Local energies of the spin-½ Heisenberg bond-alternating chain

Each cell n ∈ ℤ has spins aₙ and bₙ of length ½ (ħ = 1), and

H = Σₙ [aₙ·bₙ − 0.25 bₙ·aₙ₊₁].

Bound the ground-state energy per cell, e, by Barta's inequality with Jastrow functions.

Bounds are rounded outwards (lower ones down, upper ones and ⟨H⟩ up). Gaps come from the printed bounds.

Turning a₁, b₂, a₃, b₄, … by π about z leaves no positive off-diagonal element. The ground state is then nonnegative, so for any ψ > 0, e is an average of the local energy Hψ/ψ per cell over configurations, and at least its minimum. A pattern lists the sites in the order a₁, b₁, a₂, … and repeats.

For ψ = 1 the local energy is 0.1875 on ↑↑, −0.8125 on ↑↓, −0.3125 on ↑↑↑↓, −7/48 on ↑↑↑↑↑↓ and −23/48 on ↑↑↑↓↑↓, and a search of all patterns finds nothing lower than −0.8125.

For ψ = Πₙ u^(2 aᶻₙbᶻₙ) v^(2 bᶻₙaᶻₙ₊₁), lowering aᶻₙ and raising bᶻₙ multiplies ψ by v^(−2bᶻₙ₋₁ + 2aᶻₙ₊₁); lowering bᶻₙ and raising aᶻₙ₊₁, by u^(−2aᶻₙ + 2bᶻₙ₊₁) (with the values before the move).

pattern | local energy | at u = 8/23, v = 19/18
↑↑ | 0.1875 | 0.1875
↑↓ | −0.1875 − 0.5v² − 0.125u² | −0.7597
↑↑↑↓ | −0.3125 | −0.3125
↑↑↓↓ | 0.3125 − 0.125u⁻² | −0.7207
↑↓↓↑ | −0.3125 − 0.5v⁻² | −0.7613
↑↓↑↓↓↑ | −29/48 − (1/6)v⁻² − (1/24)u² | −0.7588

Each piece of the local energy depends on at most four consecutive spins, so a configuration is a path through overlapping words, and the lowest is a cycle. The table shows a few, including the lowest from a search of them all, the pattern ↑↓↓↑, so e ≥ −0.7613.

A matrix-product state of bond dimension 16 gives e ≤ −0.755514. Each row below optimizes one factor for every product of z components of its type and of even degree. Distances count places in the order above. The factors printed above were simplified, so a row of the same type can do better. A gap is the distance to −0.755514 as a fraction of |e| ≈ 0.755514.

products | factors | e ≥ | gap | some lowest patterns | ⟨H⟩ in ψ | time
pairs, distance ≤ 1 | 2 | −0.7604 | 0.65% | ↓↑, ↑↑↓↓, ↑↓↓↑ | −0.669 | 0.01 s
pairs, distance ≤ 2 | 4 | −0.7604 | 0.65% | ↓↑, ↑↑↓↓, ↑↓↓↑ | −0.627 | 0.01 s
pairs, distance ≤ 3 | 6 | −0.7571 | 0.21% | ↓↑, ↑↑↓↓, ↑↓↓↑ | −0.693 | 0.04 s
pairs, distance ≤ 4 | 8 | −0.7570 | 0.20% | ↓↑, ↑↑↓↓, ↑↓↓↑ | −0.704 | 0.03 s
pairs, distance ≤ 5 | 10 | −0.7570 | 0.20% | ↑↓, ↓↑, ↑↑↓↓ | −0.697 | 0.09 s
pairs, distance ≤ 6 | 12 | −0.7570 | 0.20% | ↑↓, ↓↑, ↑↑↓↓ | not computed | 0.3 s
degree ≤ 4, distance ≤ 3 | 8 | −0.75582 | 0.041% | ↑↓↓↑, ↑↑↓↓↑↓, ↑↑↑↓↑↓↓↓ | −0.695 | 0.06 s
degree ≤ 4, distance ≤ 4 | 16 | −0.75570 | 0.025% | ↓↑, ↑↓↓↑, ↑↑↓↓↑↓ | −0.738 | 0.1 s

So local energies and that state give −0.75570 ≤ e ≤ −0.755514. The lower bound comes from the optimized factors of the row “degree ≤ 4, distance ≤ 4”, by a separate certificate that is not printed. For comparison, locally translation-invariant density matrices on ten spins give e ≥ −0.755516 (0.5 s). Altogether, with those density matrices, −0.755516 ≤ e ≤ −0.755514.